19 + 1 unequal charges on the sphere S² with the Coulomb repulsion 1/r

20 classical particles lie on the unit sphere in ℝ³: 19 of kind A with charge q = 1 and 1 of kind B with charge q = 3. A pair at chord distance r has the energy qq′ times 1/r. Enclose the lowest total energy E₀.

Bounds are rounded outwards (lower ones down, upper ones up). Unless stated otherwise, gaps come from the printed bounds.

With t = x·y = 1 − r²/2, two unit charges have f(t) = 1/(2 − 2t)^(1/2). The zonal polynomials of S² are P₁ = t, P₂ = (3t² − 1)/2, P₃ = (5t³ − 3t)/2, P₄ = (35t⁴ − 30t² + 3)/8, … By the addition theorem, Σ_ij z_i z_j P_k(t_ij) ≥ 0 for any weights z.

First take z = q. Then any h = Σ c_k P_k ≤ f with c₁, c₂, … ≥ 0 gives E₀ ≥ [484c₀ − 28h(1)]/2, as Σq = 22 and Σq² = 28. That is the Delsarte–Yudin problem for M = 121/7 ≈ 17.286 equal particles. If their low multipoles vanished, a particle's partners would have Σ t^j = M⟨t^j⟩ − 1, with the uniform average ⟨t^j⟩, that is −1, 4.7619, −1, 2.4571, −1, 1.4694, … The best h of degree m touches f at the nodes t of their Gauss or Radau rule, with weights w, and proves 14 Σ w f. The table uses the unrounded t and w.
m | t (w) | f(t) | lower bound
1 | −0.061 (16.29) | 0.6863 | 156.4
2 | −1 (4.02), 0.246 (12.27) | 0.5000, 0.8144 | 167.9
3 | −0.613 (7.93), 0.462 (8.35) | 0.5568, 0.9642 | 174.59
4 | −1 (1.71), −0.363 (8), 0.551 (6.57) | 0.5000, 0.6056, 1.055 | 176.88
5 | −0.813 (4.01), −0.149 (6.81), 0.599 (5.46) | 0.5252, 0.6597, 1.117 | 177.83
6 | −1 (0.61), −0.727 (4.07), −0.100 (6.33), 0.606 (5.28) | 0.5000, 0.5381, 0.6742, 1.127 | 177.93

A single h touches f at the same t for all pairs, whatever their charges. Instead give pairs of the kinds a and b their own h_ab = c_ab + Σ G_k[a, b] P_k ≤ f. If the matrices G_k are positive semidefinite, each multipole term T_k = ½ Σ_ij q_i q_j G_k[a_i, a_j] P_k(t_ij) is nonnegative, and E is a constant plus Σ_pairs qq′(f − h_ab) + Σ T_k. A certificate of degree 4, checked in interval arithmetic, is
h_AA = 0.84809 + 0.5833 P₁ + 0.3544 P₂ + 0.1862 P₃ + 0.067 P₄
h_AB = 0.82579 + 0.5084 P₁ + 0.2621 P₂ + 0.104 P₃ + 0.0245 P₄
The lone B has no pair of its own, and G_k[B, B] = 0.4432, 0.1939, 0.0581, 0.009. The G_k pass an exact positivity test, with determinants 4.8×10⁻⁵, 2.2×10⁻⁵, 2.2×10⁻⁶, 2.8×10⁻⁶. The constant is qq′c_ab for each pair, less ½q² Σ_k G_k[a, a] for each particle:
E₀ ≥ 171 × 0.84809 + 57 × 0.82579 − 9.5 × 1.1909 − 4.5 × 0.7042 = 177.61097.

Semidefinite programs give the best certificates. The middle columns are the dual optimum's nearest shell with at least 0.05 partners, as t (partners), and are uncertified.
degree | A around A | A around B | lower bound | seconds
1 | −0.036 (18) | −0.137 (19) | 156.6 | 0.05
2 | 0.281 (13.56) | 0.134 (14.41) | 168.2 | 0.07
4 | 0.599 (7.15) | 0.359 (8.91) | 177.64 | 0.1
5 | 0.659 (5.69) | 0.38 (8.6) | 178.917 | 0.1
7 | 0.68 (5.02) | 0.471 (6.43) | 179.392 | 0.2
12 | 0.681 (4.95) | 0.476 (6.34) | 179.409 | 0.3
20 | 0.681 (4.94) | 0.477 (6.32) | 179.411 | 0.7

The best of 800 numerical descents (point group Cs) has its nearest pairs in these ranges (up to four in a row).
pairs | t (partners) | energy of all such pairs
A around A | 0.74 to 0.57 (4.63), 0.5 to 0.37 (0.63), 0.27 to −0.12 (5.68), −0.21 (0.21) | 138.2282
A around B | 0.51 to 0.39 (7), −0.2 to −0.21 (4), −0.3 (2), −0.4 (2) | 41.3179
So 179.411 ≤ E₀ ≤ 179.547. Relative to the correlation energy (the 48.45 saved over random positions), the gap is 3.3% with a single h of degree 6, and with matrices 47% at degree 1, 23% at 2, 3.9% at 4, 1.3% at 5, 0.32% at 7, 0.28% at 12 and 0.28% at 20.

From unrounded values, the last gap comes from f − h on AA pairs (37%), T₇ (20%), T₄ (13%), f − h on AB pairs (9%) and other terms, each no larger (21% in all). In the degree-20 certificate, the top eigenvectors of G₁, G₂, …, times the charges, weight a B 2.48, 1.98, 1.38, 0.67, −0.09, −0.9 times as much as an A, against the charge ratio 3.